Casimir inequalities for a spin-½ Heisenberg strip with three sites, one triangle and one square per cell

Each cell n ∈ ℤ has spins aₙ, bₙ and cₙ of length ½ (ħ = 1), and

H = Σₙ [−aₙ·bₙ − bₙ·cₙ + 2 (aₙ·cₙ + cₙ·aₙ₊₂) − aₙ·bₙ₊₁ − bₙ·cₙ₊₁].

Bound the ground-state energy per cell, e, in exact rationals by adding angular momenta.

Bounds and percentage ranges are rounded outwards (lower ends down, upper ends up), but a fraction's decimal after ≈ is rounded to the nearest. The gap and percentages come from the printed bounds.

Averaged over n, let x = ⟨aₙ·bₙ + bₙ·cₙ⟩/2, y = ⟨aₙ·cₙ⟩, z = ⟨aₙ·bₙ₊₁ + bₙ·cₙ₊₁⟩/2 and u = ⟨cₙ·aₙ₊₂⟩, so that e = −2x + 2y − 2z + 2u. A block here is two groups of spins, with one coupling inside each and one between them. The pairs in a group of total length A add up to [A(A + 1) − Σs(s + 1)]/2, and groups of lengths A ≥ B have a scalar product in [−B(A + 1), AB]. A block's lowest level, averaged over its images under the lattice's symmetries, is a linear inequality on the means, and a linear program combines these.

Single bonds give x ≤ 1/4, y ≥ −3/4, z ≤ 1/4 and u ≥ −3/4, so e ≥ −1/2 − 3/2 − 1/2 − 3/2 = −4.

Blocks of three spins:
- With a₁ + c₁ of length 0 or 1, −2 b₁·(a₁ + c₁) + a₁·c₁ is at least 0 − 3/4 = −3/4 or −1 + 1/4 = −3/4, so −4x + y ≥ −3/4 (the last optimum had −7/4).
- c₁·(a₁ + a₃) ≥ −½×(1 + 1), so y + u ≥ −1 (was −3/2).
Then e = (1/2)(−4x + y) + (3/2)(y + u) − 2z + (1/2)u ≥ −3/8 − 3/2 − 1/2 − 3/8 = −11/4 = −2.75. An optimal point is x = 1/8, y = −1/4, z = 1/4, u = −3/4. Such blocks of four, five or six gain nothing in x, y, z and u alone.

Bring in the uncoupled p = ⟨bₙ·aₙ₊₁ + cₙ·bₙ₊₁⟩/2 and q = ⟨aₙ·aₙ₊₂ + cₙ·cₙ₊₂⟩/2, which must cancel in the end:
- (a₁ + c₁ + a₃)² ≥ 3/4 (spin ½ or more) puts its three pairs' sum at or above (3/4 − 3×3/4)/2, so y + u + q ≥ −3/4.
- With b₂ + a₃ of length 0 or 1, −2 a₁·(b₂ + a₃) + b₂·a₃ is at least 0 − 3/4 = −3/4 or −1 + 1/4 = −3/4, so −2z + p − 2q ≥ −3/4.
- With c₁ + a₃ of length 0 or 1, −2 b₂·(c₁ + a₃) + c₁·a₃ is at least 0 − 3/4 = −3/4 or −1 + 1/4 = −3/4, so u − 4p ≥ −3/4.
Then e = (1/2)(−4x + y) + (3/2)(y + u + q) − (1/2)z + (3/4)(−2z + p − 2q) + (5/16)u + (3/16)(u − 4p) ≥ −3/8 − 9/8 − 1/8 − 9/16 − 15/64 − 9/64 = −41/16 = −2.5625. An optimal point is x = 5/32, y = −1/8, z = 1/4, u = −3/4, p = 0, q = 1/8.

All two-group blocks of up to six among nine consecutive spins (ordered a₁, b₁, c₁, a₂, …), with 16 unknowns, give e ≥ −2.5477 from 12 inequalities, a separate certificate that is not printed. The uncoupled p and q were picked with hindsight, by trying subsets of the means in this program's certificate.

From above, take products of blocks in which two groups at full length are coupled to their least total spin. The projection theorem gives the moments, and a bond between blocks has their product. Periods of 1, 2 and 3 cells were searched.
- Single spins, repeated every cell: point a₁, b₁ up and c₁ down. Then x = (1/4 − 1/4)/2 = 0, y = −1/4, z = (1/4 − 1/4)/2 = 0 and u = −1/4, so e ≤ −1.
- Pairs, repeated every cell: couple a₁ with c₁ to a singlet, so that ⟨a₁·c₁⟩ = −3/4; point b₁ up. Then x = 0, y = −3/4, z = 0 and u = 0, so e ≤ −3/2 = −1.5.
- Up to four spins, repeated every three cells: couple a₁ + a₃ (spin 1) with c₁ to total spin ½, pointing up, so that, for example, ⟨a₁·c₁⟩ = −1/2, ⟨aᶻ₁⟩ = 1/3 and ⟨cᶻ₁⟩ = −1/6; couple c₃ + c₅ (spin 1) with a₅ + b₆ (spin 1) to a singlet, so that, for example, ⟨c₃·a₅⟩ = −1/2; point b₁, b₂ up. Then x = (1/6 + 4×0 − 1/12)/6 = 1/72, y = (−2×1/2 + 0)/3 = −1/3, z = (2×1/6 + 1/4 + 3×0)/6 = 7/72 and u = (−2×1/2 + 0)/3 = −1/3, so e ≤ −14/9 ≈ −1.5556.

Numerically, locally translation-invariant density matrices on 11 spins certify e ≥ −2.157 (1 s for the best cluster tried), and a matrix-product state of bond dimension 32 certifies e ≤ −2.016 (4 s). The gap between the rational bounds −2.5477 (from all two-group blocks) and −14/9 is 0.992, about 49% of |e| ≈ 2.016. By the numerical bounds, the rational lower bound's own error is 39 to 54% of that gap.

The matrix-product state has x = 0.0999, y = −0.1869, z = 0.1363, u = −0.5853, p = −0.0014 and q = 0.1206 (uncertified). Its excess over −41/16, which includes its own error, is the sum of each inequality's slack times its multiplier:

inequality | slack | multiplier | product
−4x + y ≥ −3/4 | 0.1635 | 1/2 | 0.0818
y + u + q ≥ −3/4 | 0.0984 | 3/2 | 0.1476
z ≤ 1/4 | 0.1137 | 1/2 | 0.0569
−2z + p − 2q ≥ −3/4 | 0.2348 | 3/4 | 0.1761
u ≥ −3/4 | 0.1647 | 5/16 | 0.0515
u − 4p ≥ −3/4 | 0.1703 | 3/16 | 0.0319

These products, from the rounded means, add up to 0.5458.

With coupling J on the y and u bonds, e = −2x + Jy − 2z + Ju. Leaving out the uncoupled pairs, the inequalities above give:

J | optimal x, y, z, u | e ≥
0 to 1/2 | 1/4, 1/4, 1/4, −3/4 | −1 − (1/2)J
1/2 to 4 | 1/8, −1/4, 1/4, −3/4 | −3/4 − J